First hole band in a continuum model of twisted bilayer WSe₂ at 4.5°

Take a moiré period of 4.2 nm and a mass of 0.43 mₑ, rounded so that a wave p = (h, j), in reciprocal vectors 60° apart, costs 264|p|² = 264(h² + hj + j²) meV. Summing over g = (1, 0), (−1, 1), (0, −1), and with illustrative couplings, one valley's holes see −30 Σ cos(g·r + 90°) in layer 1 and −30 Σ cos(g·r − 90°) in layer 2. Tunnelling out of layer 2 multiplies by −18 Σ exp(iq·r), over q = (−1/3, −1/3), (2/3, −1/3), (−1/3, 2/3). Bloch vector k has p = k + G + K in layer 1 and k + G − K in layer 2, with K = (1/3, 1/3). G is any reciprocal vector. With bands E₁(k) ≤ E₂(k) ≤ …, bound the first one's width W and the gap Δ = min E₂ − max E₁, and test whether the band is topological.

Bounds not marked as approximate are rounded outwards (lower ones down, upper ones up), scaled squared distances up and margins down. Percentages and bounds on W and Δ come from the printed numbers.

The potential is at least −78 and the tunnelling at most 54 in norm, so H ≥ 264|p|² − 132. Using that on the waves beyond a cutoff, in the Schur complement, gives a lower matrix to set against Ritz's. At Γ and ±K, combine each wave with its turns by 120°, which takes (1, 0) to (−1, 1), and by 240°, weighted by 1, ωᵐ and ω²ᵐ, with ω = exp(2πi/3). H conserves this rotation index m, and the waves with |p|² ≤ 1/3 give these small matrices:

k | m | layer: diagonal entry | size of coupling | lowest level ≤ | with more waves
Γ | 0 | 1: 88 − 30 cos 90° = 88; 2: 88 − 30 cos 90° = 88 | 36 | 52.0 | [50.2, 50.3]
Γ | 1 | 1: 88 − 30 cos 210° ≈ 113.98; 2: 88 − 30 cos 210° ≈ 113.98 | 18 | 96.0 | [87.9, 88.0]
Γ | 2 | 1: 88 − 30 cos 330° ≈ 62.02; 2: 88 − 30 cos 330° ≈ 62.02 | 18 | 44.1 | [43.0, 43.1]
K | 0 | 1: 88 − 30 cos 90° = 88; 2: 0 | 18√3 | −9.9 | [−14.5, −14.4]
K | 1 | 1: 88 − 30 cos 330° ≈ 62.02 | – | 62.1 | [56.1, 56.2]
K | 2 | 1: 88 − 30 cos 210° ≈ 113.98 | – | 114.0 | [105.4, 105.5]

Inversion with the layers swapped gives −K the levels of K, with the same m. In the whole zone |k| ≤ 1/√3, and one lower matrix serves for all levels below 58 if the omitted waves lie higher:

waves | omitted waves at least | upper − lower for E₁ and E₂ at the corners
24 | 264(√(13/3) − 1/√3)² − 132 ≈ 465 | up to about 0.40
42 | 264(√(19/3) − 1/√3)² − 132 ≈ 861 | up to about 0.0030

The symmetry k → −k, the rotations and a mirror with complex conjugation leave 1/12 of the zone, a triangle with corners Γ = (0, 0), M = (1/2, 0) and K = (1/3, 1/3). Cut it into cells, and let μ ≤ E₁ be the lower matrix's least eigenvalue. For any point c, μ − 264|k − c|² is concave in k, so its least value at the corners bounds the whole cell. With rounded entries, four triangles give E₁ ≥ −15.1:

corners | μ there | c | 264 × squared distance to c | least difference
Γ, M, (1/6, 1/6) | 43.0, −4.7, 3.3 | (0.39, 0.05) | 46.0, 2.5, 9.9 | −7.2
(1/6, 1/6), (1/3, 1/12), K | 3.3, −3.1, −14.5 | (0.33, 0.29) | 16.4, 11.1, 0.6 | −15.1
(1/3, 1/12), (5/12, 1/6), K | −3.1, −10.5, −14.5 | (0.33, 0.29) | 11.1, 3.2, 0.6 | −15.1
(1/3, 1/12), M, (5/12, 1/6) | −3.1, −4.7, −10.5 | (5/12, 1/6) | 5.5, 5.5, 0 | −10.5

From above, freeze each cell's lowest state at its centre. Its energy is convex in k, so the corners prove E₁ ≤ 50.0:

corners | frozen state's energy there
Γ, (1/4, 0), (1/12, 1/12) | 50.0, 12.9, 25.4
(1/12, 1/12), (1/4, 0), (1/6, 1/6) | 24.8, 13.5, 5.1
(1/6, 1/6), M, K | 4.9, 2.6, −12.0
(1/4, 0), M, (1/6, 1/6) | 11.7, −2.2, 7.9

E₂ is bounded from below like E₁, after adding to the lower matrix a large multiple of the projector on the centre's lowest state, which has rank one. Conversely, E₁ ≤ −14.441 at K, E₁ ≥ 43.013 at Γ and E₂ ≤ 26.724 at M, so Δ ≤ −16.289 and W ≥ 57.454. The slack is the distance to that, as a share of it. Now bisect the worst cell repeatedly, each half keeping its parent's bound if that is better. Here the corner values and distances aren't rounded.

triangles, at most | min E₁ ≥ | max E₁ ≤ | min E₂ ≥ | W ≤ | slack | time
4 | −14.9 | 50.0 | 21.3 | 64.9 | 13% | 0.1 s
16 | −14.445 | 43.028 | 26.665 | 57.473 | 0.033% | 0.5 s

So 57.454 ≤ W ≤ 57.473 and −16.363 ≤ Δ ≤ −16.289 meV. The bands overlap in energy, so these bounds don't show that band 1 is separate, or decide its Chern number.

As the bias (half of which is added to layer 1, and half taken from the last layer) varies from its 0 meV, these are the lowest state's m and the least margin by which it lies below the next:

bias | Γ | K | −K
0 | 2, by 7.1 | 0, by 70 | 0, by 70
5 | 2, by 7.3 | 0, by 75 | 0, by 66
15 | 2, by 8.2 | 0, by 84 | 0, by 57
40 | 2, by 12 | 0, by 107 | 0, by 36
80 | 2, by 17 | 0, by 145 | 0, by 7.8